How much frustration a ferromagnet on the star lattice with the short diagonals of its dodecagons survives, J = (−1, J₂, −1)

Spins 1/2 sit on the infinite star lattice with the short diagonals of its dodecagons. Its 2D cell has six sites (A1 to A6), and A6(0,−1) is A6 shifted by (0,−1) cells. Each cell's 21 bonds form three symmetry classes:
class 1, J₁ = −1: A1–A2, A1–A4, A2–A4, A3–A5, A3–A6, A5–A6 (making triangles)
class 2, J₂ > 0: A1–A6(0,−1), A2–A5(−1,0), A3–A4 (making dimers)
class 3, J₃ = −1: A1–A3, A1–A3(0,−1), A1–A5(−1,0), A1–A5(0,−1), A2–A3, A2–A3(−1,0), A2–A6(−1,0), A2–A6(0,−1), A4–A5, A4–A5(−1,0), A4–A6, A4–A6(0,−1) (short diagonals, making a connected net)
H = Σ J Sᵢ·Sⱼ counts each bond once, with ħ = 1. Bound J₂*, the largest J₂ at which the fully polarized state is a ground state.

Bounds are rounded outwards (lower ones down, upper ones up), and a tiny safety margin can shift even round values. Gaps and percentages come from the printed bounds.

Let p₁, p₂, p₃ average the singlet projector Π = 1/4 − S·S by class. A cell's energy exceeds the polarized state's by 6p₁ − 3J₂p₂ + 12p₃. Three spins obey aΠ₁₂ + bΠ₂₃ ≥ Π₁₃/(1/a + 1/b) for a, b > 0, like conductances in series. The path A1–A5(0,−1)–A6(0,−1) spans a class-2 bond. Sharing each ferromagnetic coupling among that path's symmetry copies gives 2 to its one class-1 bond and 4 to its one class-3 bond. So J₂* ≥ 1/(1/2 + 1/4) = 4/3.

To test magnons of long wavelength, tilt the spins by small angles proportional to u = 0, 1, 1, 0, 0, 1 on A1, A2, A3, A4, A5, A6, growing by 1 and 0 per cell along the axes. A bond's Π is then proportional to (Δu)², and by class Σ(Δu)² is 4 × 1² = 4, 2 × 1² + 2² = 6 and 8 × 1² = 8. So J₂* ≤ (4 + 8)/6 = 2.

Each of these optimized states lies below the polarized one for J₂ over its entry, by interval arithmetic.
state | J₂* ≤
24 unentangled spins, repeated by (2,−4) (1,0), with p₂ = 0.02 | 2.279
one 12-site cluster, repeated by (1,0) (1,−2), with p₂ = 0.99 | 1.459
one 12-site cluster joined by two 4-site gates, repeated by (1,0) (1,−2), with p₂ = 0.99 | 1.437
A search for compact bound states of two, three or four magnons found none that beats one magnon.

Spread the coefficients of 6p₁ − 3J₂p₂ + 12p₃ over a cluster to make an operator W, perhaps with added terms whose weights cancel over equivalent places. If W ≥ 0, then summing its symmetry copies shows that no state lies below the polarized one, so J₂* ≥ J₂. Here are six of 50 clusters tried with tuned weights, each the best trade-off of bound and simplicity in its size range, except V, picked as a weaker contrast:
I, A1 with three of its seven neighbours: A1, A6(0,−1), A2, A4
II, A1 with its seven neighbours: A1, A6(0,−1), A2, A4, A3, A5(−1,0), A3(0,−1), A5(0,−1)
III, a class-2 bond with its eight neighbours: A1, A6(0,−1), A2, A4, A3(0,−1), A5(0,−1), A3, A4(0,−1), A5(−1,0), A2(1,−1)
IV, a class-1 triangle with its nine neighbours: A1, A2, A4, A3, A5(−1,0), A6(0,−1), A5, A6, A3(−1,0), A3(0,−1), A5(0,−1), A6(−1,0)
V, a class-1 bond with seven of its eight neighbours and four further sites: A1, A2, A4, A5(−1,0), A6(0,−1), A3(−1,0), A3(0,−1), A5(0,−1), A6(−1,0), A4(−1,0), A4(0,−1), A1(−1,0), A2(0,−1)
VI, a class-2 bond with its eight neighbours and four further sites: A1, A6(0,−1), A2, A4, A3(0,−1), A5(0,−1), A3, A4(0,−1), A5(−1,0), A2(1,−1), A5, A2(0,−1), A3(−1,0), A4(1,−1)
The table has the best J₂ at which a search by Newton's method certified each, to 0.001, with the number of free weights in brackets.
cluster | sites | equal weights | tuned weights | added pair terms | added four-site terms | gap relative to 1.437 | seconds
I | 4 | 0.999 | 1.394 (1) | none free | none free | 3.0% | 0.2
II | 8 | 1.263 | 1.409 (7) | 1.411 (8) | 1.412 (31) | 1.7% | 0.7
III | 10 | 1.399 | 1.410 (4) | 1.412 (5) | 1.414 (20) | 1.6% | 2
IV | 12 | 1.198 | 1.413 (3) | none free | not run | 1.7% | 1
V | 13 | 1.380 | 1.409 (12) | 1.410 (28) | not run | 1.9% | 13
VI | 14 | 1.397 | 1.412 (6) | 1.414 (12) | not run | 1.6% | 14

At J₂ = 1.41, number the sites of IV from 1 to 12 and share out these weights evenly:
Π, class 1, total 6: 6.2 over 1–2, 1–3, 2–3; −0.1 over 4–7, 4–8, 5–9, 5–12, 6–10, 6–11; −0.1 over 7–8, 9–12, 10–11
Π, class 2, total −4.23: −4.23 over 1–6, 2–5, 3–4
Π, class 3, total 12: 10.6 over 1–4, 1–5, 2–4, 2–6, 3–5, 3–6; 1.4 over 1–10, 1–11, 2–9, 2–12, 3–7, 3–8
Interval Cholesky factorization proves W ≥ 0.0099 outside the polarized multiplet, where it vanishes, so J₂* ≥ 1.41. The table's 1.413 comes from a separate certificate at that J₂, with the weights tuned to seven decimals.

The best lower bound is the table's entry for III with added four-site terms, whose certificate isn't printed. So 1.414 ≤ J₂* ≤ 1.437. Cluster III closes 78% of the distance from 4/3 to 1.437. The softest single magnon found would put the threshold at 2.000, which the state of one 12-site cluster joined by two 4-site gates proves too high by at least 0.563.